Thermal correlation of the spin-½ Heisenberg model on the NbO net with two types of bond at T = 6

The infinite NbO net has sites A, B and C in each cell (x,y,z). With a bare letter meaning cell 0, the bonds of type 1 are the translates of A–B, A–B(−1,−1,0), A–C, A–C(−1,0,−1) and B–C(0,1,0); those of type 2 are the translates of B–C(0,0,−1). Each site has Pauli matrices σ = (X, Y, Z), and H is the sum of −σᵢ·σⱼ over bonds of type 1 and (1/2) σᵢ·σⱼ over bonds of type 2. Bound ⟨Z₁Z₂⟩, where spin 1 is on A and spin 2 is on B, in any equilibrium state at temperature T = 6 that has all of H's symmetries.

Bounds are rounded outwards (lower ones down, upper ones up), and the gaps between them come from the printed numbers.

In equilibrium no local operator a can lower the free energy, which gives the energy–entropy balance ⟨a†[H,a]⟩/T ≥ ⟨a†a⟩ ln(⟨a†a⟩/⟨aa†⟩). The right side is convex, and so at least its tangent (1 + t)⟨a†a⟩ − c⟨aa†⟩ whenever c ≥ eᵗ.

Number the nearby sites 3 = B(−1,−1,0), 4 = C, 5 = C(−1,0,−1), 6 = A(1,1,0), 7 = C(0,1,0), 8 = C(0,0,−1). Then [H, Z₁] = 2iY₁X₂ − 2iX₁Y₂ + 2iY₁X₃ − 2iX₁Y₃ + 2iY₁X₄ − 2iX₁Y₄ + 2iY₁X₅ − 2iX₁Y₅, and so on. Symmetry, with complex conjugation, reduces the averages needed below to m₁ = ⟨Z₁Z₂⟩. Each inequality is scaled to whole numbers.

For a lower bound:
a = X₁ has ⟨a†a⟩ = 1, ⟨aa†⟩ = 1 and ⟨a†[H,a]⟩ = 16m₁, and with t = 0, c = 1 gives m₁ ≥ 0.
So m₁ ≥ 0.

For an upper bound:
The positive operator (1 − X₁X₃)(1 − Y₁Y₃) gives 1 − 3m₁ ≥ 0.
So m₁ ≤ 1/3.

Imposing this for every a on k connected sites, at 12 equally spaced t up to ±1.375, with stationarity and positive density matrices on k + 1 sites, is a semidefinite program. Gaps are relative to a 14-site cluster's uncertified 0.13.
k | shapes of k sites | unknown averages | m₁ ≥ | m₁ ≤ | gap | time
1 | 2 | 3 | −0.003 | 0.334 | 259% | 0.1 s
2 | 3 | 9 | 0.025 | 0.233 | 160% | 0.3 s
3 | 6 | 80 | 0.059 | 0.209 | 115% | 3 s

At k = 3, the range is [−0.556, 0.334] without the balance inequalities, [0.047, 0.330] with only the negative t, [0.053, 0.210] with only the positive t, and [0.055, 0.218] with four t up to ±1.125. Leaving out stationarity changes neither end by as much as 0.001. At other temperatures, with the t spaced to suit, it is [0.033, 0.047] at T = 24, [0.050, 0.102] at T = 12, [0.047, 0.303] at T = 3 and [0.026, 0.327] at T = 3/2.